How much frustration a ferromagnet on a modulated simple cubic lattice survives, J = (J₁, −1)

Spins 1/2 sit on an infinite simple cubic lattice with a periodic pattern of couplings. Its 3D cell has three sites (A1 to A3), and A3(0,0,1) is A3 shifted by (0,0,1) cells. Each cell's nine bonds form two symmetry classes:
class 1, J₁ > 0: A1–A2, A1–A3, A2–A3(0,0,1) (making chains)
class 2, J₂ = −1: A1–A2(1,0,0), A1–A2(1,−1,0), A1–A3(0,−1,0), A1–A3(1,−1,0), A2–A3(−1,0,1), A2–A3(0,−1,1) (making a connected net)
H = Σ J Sᵢ·Sⱼ counts each bond once, with ħ = 1. Bound J₁*, the largest J₁ at which the fully polarized state is a ground state.

Bounds are rounded outwards (lower ones down, upper ones up). Gaps and percentages come from the printed bounds.

Let p₁, p₂ average the singlet projector Π = 1/4 − S·S by class. A cell's energy exceeds the polarized state's by −3J₁p₁ + 6p₂. Three spins obey aΠ₁₂ + bΠ₂₃ ≥ Π₁₃/(1/a + 1/b) for a, b > 0, like conductances in series. The path A1–A3(0,−1,0)–A1(−1,0,0)–A2 spans a class-1 bond. Sharing each ferromagnetic coupling among that path's symmetry copies gives 2/3 to each of its three class-2 bonds. So J₁* ≥ 1/(3 × 3/2) = 2/9.

To test magnons of long wavelength, tilt the spins by small angles proportional to u = 0, 0, 2 on A1, A2, A3, growing by 1, 2 and 0 per cell along the axes. A bond's Π is then proportional to (Δu)², and by class Σ(Δu)² is 2 × 2² = 8 and 4 × 1² = 4. So J₁* ≤ 4/8 = 1/2 = 0.5.

Each of these optimized states lies below the polarized one for J₁ over its entry, by interval arithmetic.
state | J₁* ≤
nine unentangled spins, repeated by (1,0,1) (1,−1,−1) (0,1,−1), with p₁ = 0.48 | 0.547
one 14-site and one 4-site cluster, repeated by (2,0,−1) (1,0,1) (1,−2,0), with p₁ = 0.56 | 0.496
one 15-site cluster joined by three 4-site and one 3-site gate, repeated by (1,0,1) (1,−1,−1) (0,2,−1), with p₁ = 0.58 | 0.473
A search for compact bound states of two, three or four magnons found none that beats one magnon.

Spread the coefficients of −3J₁p₁ + 6p₂ over a cluster to make an operator W, perhaps with added terms whose weights cancel over equivalent places. If W ≥ 0, then summing its symmetry copies shows that no state lies below the polarized one, so J₁* ≥ J₁. Here are six of 50 clusters tried with tuned weights, each the best trade-off of bound and simplicity in its size range, except V, picked as a weaker contrast:
I, a square with one of its 16 neighbours: A1, A2, A1(−1,0,0), A3(0,−1,0), A2(0,−1,0)
II, a hexagon with two of its 20 neighbours: A1, A2, A1(−1,0,0), A3(−1,0,0), A2(0,0,−1), A3, A3(0,−1,0), A1(−1,1,0)
III, a square with seven of its 16 neighbours: A1, A2, A1(−1,0,0), A3(0,−1,0), A1(−1,1,0), A3(−1,0,0), A2(0,0,−1), A3, A2(0,−1,0), A3(0,−1,1), A2(1,−1,0)
IV, a square with eight of its 16 neighbours: A1, A2, A3(0,0,1), A2(1,0,0), A1(−1,1,0), A3(0,−1,1), A2(0,1,0), A2(1,−1,0), A1(0,1,0), A3(1,−1,1), A3, A1(0,0,1)
V, A1 with its six neighbours and six further sites: A1, A2, A3, A2(1,−1,0), A3(1,−1,0), A2(1,0,0), A3(0,−1,0), A1(−1,0,0), A1(0,1,0), A1(1,0,0), A1(0,−1,0), A2(0,0,−1), A3(0,0,1)
VI, a square with eight of its 16 neighbours and two further sites: A1, A2, A3(0,0,1), A2(1,0,0), A1(−1,1,0), A3(0,−1,1), A2(0,1,0), A2(1,−1,0), A1(0,1,0), A3(1,−1,1), A3, A1(0,0,1), A1(0,−1,0), A3(−1,1,1)
The table has the best J₁ at which a search by Newton's method certified each, to 0.001, with the number of free weights in brackets.
cluster | sites | equal weights | tuned weights | added pair terms | added four-site terms | gap relative to 0.473 | seconds
I | 5 | 0.166 | 0.222 (3) | 0.222 (4) | none free | 53% | 0.1
II | 8 | 0.163 | 0.280 (5) | 0.282 (7) | 0.285 (11) | 40% | 0.6
III | 11 | 0.178 | 0.295 (15) | 0.311 (36) | not run | 34% | 6
IV | 12 | 0.280 | 0.310 (8) | 0.318 (18) | not run | 33% | 5
V | 13 | 0.098 | 0.222 (7) | 0.342 (22) | not run | 28% | 13
VI | 14 | 0.245 | 0.311 (9) | 0.322 (24) | not run | 32% | 23

At J₁ = 0.31, number the sites of IV from 1 to 12 and share out these weights evenly:
Π, class 1, total −0.93: −0.21 over 1–2, 2–3; −0.32 over 1–11, 3–12; −0.4 over 7–9, 8–10
Π, class 2, total 6: 1.16 over 1–4, 3–4; 1.14 over 1–8, 3–7; 0.42 over 2–5, 2–6; 1.15 over 4–9, 4–10; 0.79 over 5–7, 6–8; 0.36 over 5–11, 6–12; 0.98 over 9–11, 10–12
Interval Cholesky factorization proves W ≥ 0.0011 outside the polarized multiplet, where it vanishes, so J₁* ≥ 0.31.

The best lower bound is the table's entry for V with added pair terms, whose certificate isn't printed. So 0.342 ≤ J₁* ≤ 0.473. Cluster V closes 48% of the distance from 2/9 to 0.473. The softest single magnon found would put the threshold at 0.500, which the state of one 15-site cluster joined by three 4-site and one 3-site gate proves too high by at least 0.027.